A donor in a flat parabolic dot and a perpendicular magnetic field

The confinement has ω_x = 2 and ω_y = 4, and B = 3 lies along z. In effective atomic units and without spin, H = ½(p + A)² + 2x² + 8y² − 1/r, with A = (−2y, x). Enclose E, the lowest level with odd parity under (x, y) → (−x, −y), in the 2D continuum.

Bounds, including intermediate ones, are rounded outwards (lower ones down, upper ones up). Gaps and percentages come from the printed numbers.

Expanded, H = H₀ − 1/r with H₀ = ½p² + 2.5x² + 10y² + x p_y − 2y p_x. Its normal modes have Ω⁴ − 29Ω² + 64 = 0, or Ω = 1.551 and 5.157, with one quantum of 1.551 for the odd parity. So its spectrum in the sector starts at E₀ ≈ 4.905.

By the diamagnetic inequality, 0.34(p + A)² − 1/r ≥ −2/0.68. The rest of H is at least 2.785, so E ≥ −0.157. Giving 0.125p² to the attraction puts its level n = 3/2 at −(2/9)/0.25. Then H₀ − 0.125p² has Ω⁴ − 22.75Ω² + 30.25 = 0, or Ω = 1.1908 and 4.6187, with one quantum of 1.1908 for the odd parity, so it's at least 4.095. Together, E ≥ 3.206. From above, the trial function r e^(−λr) with n, m = 3/2, −1 has ⟨H⟩ = 0.5λ² − (2/3)λ − 1.5 + 31.25/λ², and λ = 3 gives E ≤ 4.473.

To prove E ≥ ε, show that H − ε has no negative eigenvalue. For a share t of the kinetic energy, write H − ε = [t(p² + λ²)/2 − 1/r] + W. The bracket is diagonal in the Sturmians, which are Coulomb functions with the common exponent λ and ⟨1/r⟩ = 1. Its entries are tλn − 1, with n = radial nodes + |m| + ½, so only the first few are negative. If W ≥ 0, then W ≥ WP(PWP)⁻¹PW for any projector P (Aronszajn), and with P on a few Sturmians that leaves a finite matrix.

Now P takes all Sturmians with n ≤ N. The upper bound is Rayleigh–Ritz's in the same shells, with its own λ, and both are checked in interval arithmetic.
N | functions | λ | t | lower | upper | gap/binding | seconds, given λ
3/2 | 2 | 3.5 | 0.1725 | 3.302 | 4.12 | 0.52 | 0.03
5/2 | 4 | 5 | 0.1022 | 3.311 | 3.64 | 0.21 | 0.05
7/2 | 8 | 4 | 0.1416 | 3.328 | 3.45 | 0.078 | 0.05
11/2 | 18 | 5 | 0.1007 | 3.3352 | 3.3452 | 0.0064 | 0.07
15/2 | 32 | 6 | 0.07442 | 3.33731 | 3.33795 | 4.1e-4 | 0.08
21/2 | 60 | 6 | 0.07441 | 3.337530 | 3.3375685 | 2.5e-5 | 0.1
29/2 | 112 | 8 | 0.044 | 3.33756253 | 3.33756286 | 2.1e-7 | 0.07
With E₀ ≈ 4.905428295, the binding energy obeys 1.56786543 ≤ E₀ − E ≤ 1.56786577, and relative gaps use its lower end. The earlier lower bounds fall short of the best upper one by 223% (diamagnetic inequality) and 8.4% (shared kinetic energy).

Keeping only the lowest angular momenta, at N = 21/2 and the same λ, with t searched afresh:
max abs(m) | its weight in ψ at N = 29/2 (uncertified) | lower | upper
1 | 0.9774 | 3.329 | 3.47
3 | 0.0220 | 3.33657 | 3.3438
5 | 5.8e-4 | 3.33741 | 3.33782
7 | 1.6e-5 | 3.337522 | 3.337577

The best Ritz function's moments (uncertified), with the first trial's in brackets, are ⟨1/r⟩ ≈ 1.66 (2.00), ⟨x²⟩ ≈ 0.463 (0.278), ⟨y²⟩ ≈ 0.151 (0.278) and ⟨L_z⟩ ≈ −0.836 (−1.00).

Other levels, bounded the same way:
sector | level | lower | upper | level − E ≥ | ≤
even m | 1 | −0.7336 | −0.7333 | −4.0712 | −4.0708

The sector's lowest level of H + gy² is concave in g, and its slope is the mean ⟨y²⟩. So the chords between lower bounds at ±g and E ≤ 3.33756286 enclose that mean.
g | lower at g | lower at −g | mean ≥ | ≤
0.6 | 3.42615596 | 3.24442168 | 0.1476 | 0.1553
0.06 | 3.34661741 | 3.32846226 | 0.15090 | 0.15168
0.006 | 3.33847005 | 3.33665456 | 0.15119 | 0.15139